Blume–Capel model on the simple cubic lattice, with J₁, J₃ and D

The infinite simple cubic lattice consists of the integer points (x, y, z), with metric R² = x² + y² + z². Each site has a spin S = 0 or ±1, and H = Σ J SᵢSⱼ + Σ D Sᵢ², counting each pair once, with couplings labelled by symmetry class.

class | R² | example | pairs per site
1 | 1 | (0,0,0) to (1,0,0) | 3
3 | 3 | (0,0,0) to (1,1,1) | 4

Bound the ground-state energy per site, E₀, for (J₁, J₃, D) = (−3, 1, 3), (−5, 1, 2) and (2, −1, 2).

With spatial averages Q = ⟨S²⟩ and C = ⟨SᵢSⱼ⟩, the energy per site is E = 3J₁C₁ + 4J₃C₃ + DQ. An inequality that holds in every state of a small cluster can be averaged over all the cluster's symmetry images. That makes it a linear constraint on these moments in any configuration, periodic or not. Below, a, b, c, … are the values on a cluster's sites, in order, and brackets give the classes of their pairs. Each step adds a constraint that the last optimum violates, and minimizes E again. The steps were picked from a wider search, with the final certificate known.

For (−3, 1, 3), E = 3Q − 9C₁ + 4C₃. Term by term, E ≥ −13 at the moments (Q, C₁, C₃) = (0, 1, −1).
On the pair a (0,0,0), b (1,0,0) [in class 1], the integer N = a−b has ⟨N⟩ = 0 and ⟨N²⟩ = 2Q − 2C₁, so N(N−1) ≥ 0 gives L₁ = Q − C₁ ≥ 0. It was −1 at the last optimum; now linear programming gives E ≥ −10 at (1, 1, −1).
On the tetrahedron a (0,0,0), b (1,0,0), c (0,1,0), d (1,1,1) [ab, ac in class 1; bc, bd, cd in a further class 2, with R² = 2; ad in 3], N = 3a−2b−2c+d has ⟨N⟩ = 0 and ⟨N²⟩ = 18Q − 24C₁ + 6C₃, so N(N−1) ≥ 0 gives L₂ = 3Q − 4C₁ + C₃ ≥ 0. It was −2; now E ≥ −11/2 at (1, 1/2, −1).
On a (0,0,0), b (1,0,0), c (0,1,0), d (0,0,1), e (1,1,1) [ab, ac, ad in 1; bc, bd, be, cd, ce, de in 2; ae in 3], N = 2a−b−c−d+e has ⟨N⟩ = 0 and ⟨N²⟩ = 8Q − 12C₁ + 4C₃, so N(N−1) ≥ 0 gives L₃ = 2Q − 3C₁ + C₃ ≥ 0. It was −1/2; now E ≥ −4 at (1, 1/3, −1).
The certificate is E + 4 = 3L₃ + 3(1 − Q) + (1 + C₃), in which no term is negative. From above, a search of periodic cells suggests S = −1 where z ≡ 0 mod 2; otherwise S = +1 (2-site cell). Per cell SᵢSⱼ sums to 2 over 6 and −8 over 8 pairs, which matches the optimum, so E₀ = −4.
Relative to the ordering energy (a uniformly random configuration’s energy minus this one’s), 2 + 4 = 6, the gap went 150%, 100%, 25%, 0, and dropping one constraint reopens it to 25% (L₃). For general couplings the multipliers are −J₁ on L₃, −2J₁ − D on (1 − Q) and J₁ + 4J₃ on (1 + C₃). Varying D alone, the proof holds for D ≤ 6.

For (−5, 1, 2), E = 2Q − 15C₁ + 4C₃. With L₁ to L₃, E ≥ −9 at (1, 1, 1).
The certificate is E + 9 = 4L₃ + 6(1 − Q) + 3(1 − C₁). Take S = −1 everywhere. Per cell SᵢSⱼ sums to 3 over 3 and 4 over 4 pairs, which matches the optimum, so E₀ = −9.
Relative to the ordering energy, 4/3 + 9 = 31/3, dropping one constraint reopens the gap to 4.8% (L₃). For general couplings the multipliers are 4J₃ on L₃, 8J₃ − D on (1 − Q) and −3J₁ − 12J₃ on (1 − C₁). Varying D alone, the proof holds for D ≤ 8.

For (2, −1, 2), E = 2Q + 6C₁ − 4C₃. With L₁ to L₃, E ≥ −10 at (0, −1, 1).
On (0,0,0), (1,1,1) [in class 3], (b−a)(b−a−1) ≥ 0 gives L₄ = Q − C₃ ≥ 0. It was −1; now E ≥ −8 at (1, −1, 1).
On the tetrahedron a (0,0,0), b (1,0,0), c (1,1,0), d (0,0,1) [ab, ad, bc in 1; cd in 3], ab + ad + bc − cd ≥ −2 in all 3⁴ states, so L₅ = 2 + 3C₁ − C₃ ≥ 0. It was −2; now E ≥ −4 at (0, −2/3, 0).
The certificate is E + 4 = 2L₄ + 2L₅. Take S = −1 where y + z ≡ 0 mod 2; otherwise S = +1 (2-site cell). Per cell SᵢSⱼ sums to −2 over 6 and 8 over 8 pairs, and the moments are (1, −1/3, 1), so E₀ = −4.
Relative to the ordering energy, 4/3 + 4 = 16/3, the gap went 113%, 75%, 0, and dropping one constraint reopens it to 38% (L₄) or 75% (L₅). The simpler choice of S = −1 everywhere has moments (1, 1, 1), so the certificate's nonzero term is L₅ = 4, and it lies 2·4 = 8 above the lower bound.

The searches whose results were kept took 0.02 s, with candidate clusters and inequalities already listed.